Barta's bound for the XY model on a 10-site fragment of the square lattice

For 10 spins 1/2, H = Σ (SᵢˣSⱼˣ + SᵢʸSⱼʸ) over 12 bonds: 1–2, 1–4, 2–3, 2–5, 3–6, 4–5, 4–8, 5–6, 5–9, 6–7, 8–9, 9–10. Bound the lowest energy E with total Sᶻ = 0, and the step from E to the lowest energy with Sᶻ = 1.

Bounds are rounded outwards (lower ones down, upper ones up) unless marked “about”. Errors and the step's range come from the printed bounds.

Rotating the sublattice {2,4,6,9} by π about z (Marshall) makes every exchange element −1/2, so E ≥ min Hψ/ψ for any ψ > 0 on the 252 configurations with 5 spins down. If a counts antiparallel bonds, ψ = 1 has Hψ/ψ = −0.5a. As a is at most 11 and averages 12×2×5×5/(10×9) = 20/3, −5.5 ≤ E ≤ −3.333.

Take ψ = tᵃ with t = 1.13. Exchanging an antiparallel bond's spins adds −½t^(the change in a) to the diagonal energy. The worst configuration at each a:
a | configurations | down spins of the worst | Hψ/ψ
11 | 4 | {1,3,5,7,8} | −½(t⁻¹ + t⁻² + 6t⁻³ + 3t⁻⁵) ≥ −3.728
10 | 10 | {2,3,4,7,9} | −½(t + 1 + 2t⁻¹ + t⁻² + 5t⁻³) ≥ −4.075
9 | 12 | {1,3,4,7,9} | −½(2t + 1 + 4t⁻¹ + t⁻² + t⁻³) ≥ −4.139
8 | 44 | {1,3,6,8,9} | −½(4t + 2 + 2t⁻¹) ≥ −4.145
7 | 64 | {1,2,5,7,9} | −½(t³ + 4t + 2) ≥ −3.982
6 | 56 | {1,3,4,6,8} | −½(2t³ + 3t + 1) ≥ −3.638
5 | 48 | {2,3,5,6,9} | −½(t⁵ + t³ + t² + t + 1) ≥ −3.347
4 | 10 | {1,2,3,4,8} | −½(4t³) ≥ −2.886
3 | 4 | {1,2,3,6,7} | −½(3t³) ≥ −2.165
So E ≥ −4.145. Raising t worsens the row a = 8, and lowering it a = 9. Numerically, those values of a hold 27% and 12% of the true state's weight.

For comparison, a star of d bonds with Sᶻ = m has its lowest level at −Δ/4 − ½√((d+1)²/4 + (Δ² − 1)m²) if |m| ≤ (d − 1)/2, where Δ = 0 is the zz coupling. Its polarized states, at Δd/4, lie higher. H is the sum of the stars of 3 bonds around {2,4,6,9}, with the minima −4/4, so E ≥ −4×1 = −4.

The eigenvector certifies −3.63840 ≤ E ≤ −3.63839. Barta's and Rayleigh's bounds, each optimized, with parameters counted after symmetry and errors relative to that upper end:
  tᵃ (1 parameter): −4.143 (14%) and −3.567 (2.0%)
  a factor per bond (6 parameters): −3.873 (6.4%) and −3.609 (0.81%)
  + pairs at distance 2 (14 parameters): −3.729 (2.5%) and −3.6341 (0.12%)
  + all pairs (19 parameters): −3.688 (1.4%) and −3.6364 (0.055%)
Rayleigh's best t is about 1.191, and at its unrounded value Barta's bound is about −4.22.

With 4 spins down, such functions give [−3.611, −3.5248]. So by them alone the step lies between −3.611 + 3.6364 = 0.0254 and −3.5248 + 3.688 = 0.1632. That sector's eigenvector certifies [−3.52811, −3.52810], and the two eigenvectors narrow the difference to [0.11028, 0.1103].